One electron in BHe₄¹²⁺, with neighbouring nuclei 1.2 bohr apart

Nuclei of charges 5, 2, 2, 2 and 2 are fixed at the apex and then round the base of a square pyramid with all edges 1.2 bohr. In atomic units and in the continuum, an electron has h = −∇²/2 − Σ Zₖ/rₖ. Bound its lowest level E.

Final and intermediate bounds are rounded outwards (lower ones down, upper ones up), with their coefficients rounded in the safe direction and distances between nuclei down. Gaps come from the printed bounds.

1. The united atom. With kinetic shares 5/13, 2/13, 2/13, 2/13, 2/13, h is an average of atoms of charge 13, so E ≥ −13²/2 = −84.5.

2. A ball around each nucleus. For any vector field F, −∇² ≥ div F − F². Take F outward, of size Z(1 − x²) with x = r/a, in disjoint balls of radius a, and zero outside. In a ball that leaves the potential −W, with W ≤ Z²(1 − x²)²/2 + 2Zx/a + Σ Zₖ/(dₖ − ax), summed over the other nuclei at distances dₖ. That sum is convex, so it lies below its chord. The resulting quartic is convex for x ≥ 0.6, and below that x² − x⁴/2 ≥ 0.82x². Outside the balls the attraction is harmonic, so it peaks on a surface, where it's below W. Hence E ≥ −max W.
Nucleus 1, a = 0.66: the chord runs from 8/1.2 ≤ 6.667 to 8/0.54 ≤ 14.82, so
W ≤ 19.167 + 23.31x − 25x² + 25x⁴/2 ≤ max(19.167 + 23.31²/(4·20.5), 29.977) ≤ 29.98.
Nuclei 2, 3, 4 and 5, a = 0.54: the chord runs from 9/1.2 + 2/1.697 ≤ 8.679 to 9/0.66 + 2/1.157 ≤ 15.37, so
W ≤ 10.679 + 14.10x − 4x² + 2x⁴ ≤ max(10.679 + 0.6·14.10 − 0.36·3.28, 22.779) ≤ 22.78.
So E ≥ −29.98.

3. A trial state. Put e^(−s) at nucleus 1, with s = 5r. Its kinetic energy is (1/2)·5², and its potential is 5·v(s), with v = 1/s − (1/s + 1)e^(−2s).
Charge 5 at the centre: v = 1.
Charge 8 at distance 1.2: s = 6 and v ≥ 0.16665.
So E ≤ (1/2)·5² − 5·(5 + 8·0.16665) ≤ −19.16.

Result: −29.98 ≤ E ≤ −19.16. Relative to the trial state's total binding, 19.16, the gaps are 341% (united atom) and 56.5% (balls). The nuclei repel by 56/1.2 + 8/(1.2√2) ≥ 51.38, so the total is at least 21.4, above the −25/2 of separated nuclei.

Second case. Nuclei of charges 5, 2, 2, 2 and 2 are fixed at the apex and then round the base of a square pyramid with all edges 1.65 bohr.

1. The united atom. As in the last case.

2. A ball around each nucleus.
Nucleus 1, a = 0.9075: the chord runs from 8/1.65 ≤ 4.849 to 8/0.7425 ≤ 10.78, so
W ≤ 17.349 + 16.96x − 25x² + 25x⁴/2 ≤ max(17.349 + 16.96²/(4·20.5), 21.809) ≤ 21.81.
Nuclei 2, 3, 4 and 5, a = 0.7425: the chord runs from 9/1.65 + 2/2.333 ≤ 6.312 to 9/0.9075 + 2/1.5905 ≤ 11.18, so
W ≤ 8.312 + 10.26x − 4x² + 2x⁴ ≤ max(8.312 + 0.6·10.26 − 0.36·3.28, 16.572) ≤ 16.58.
So E ≥ −21.81.

3. A trial state. Put e^(−s) at nucleus 1, with s = 5r. Its kinetic energy is (1/2)·5², and its potential is 5·v(s), with v = 1/s − (1/s + 1)e^(−2s).
Charge 5 at the centre: v = 1.
Charge 8 at distance 1.65: s = 8.25 and v ≥ 0.12121.
So E ≤ (1/2)·5² − 5·(5 + 8·0.12121) ≤ −17.34.

Result: −21.81 ≤ E ≤ −17.34. Relative to the trial state's total binding, 17.34, the gaps are 387% (united atom) and 25.8% (balls). The nuclei repel by 56/1.65 + 8/(1.65√2) ≥ 37.36, so the total is at least 15.55, above the −25/2 of separated nuclei.

Third case. Nuclei of charges 5, 2, 2, 2 and 2 are fixed at the apex and then round the base of a square pyramid with all edges 3 bohr.

1. The united atom. As in the last case.

2. A ball around each nucleus.
Nucleus 1, a = 1.5: the chord runs from 8/3 ≤ 2.667 to 8/1.5 ≤ 5.334, so
W ≤ 15.167 + 9.334x − 25x² + 25x⁴/2 ≤ max(15.167 + 9.334²/(4·20.5), 12.001) ≤ 16.23.
Nuclei 2, 3, 4 and 5, a = 1.5: the chord runs from 9/3 + 2/4.242 ≤ 3.472 to 9/1.5 + 2/2.742 ≤ 6.730, so
W ≤ 5.472 + 5.925x − 4x² + 2x⁴ ≤ max(5.472 + 0.6·5.925 − 0.36·3.28, 9.397) ≤ 9.40.
So E ≥ −16.23.

3. A trial state. Put e^(−s) at nucleus 1, with s = 5r. Its kinetic energy is (1/2)·5², and its potential is 5·v(s), with v = 1/s − (1/s + 1)e^(−2s).
Charge 5 at the centre: v = 1.
Charge 8 at distance 3: s = 15 and v ≥ 0.066666.
So E ≤ (1/2)·5² − 5·(5 + 8·0.066666) ≤ −15.16.

Result: −16.23 ≤ E ≤ −15.16. Relative to the trial state's total binding, 15.16, the gaps are 457% (united atom) and 7.1% (balls). The nuclei repel by 56/3 + 8/(3√2) ≥ 20.55, so the total is at least 4.32, above the −25/2 of separated nuclei.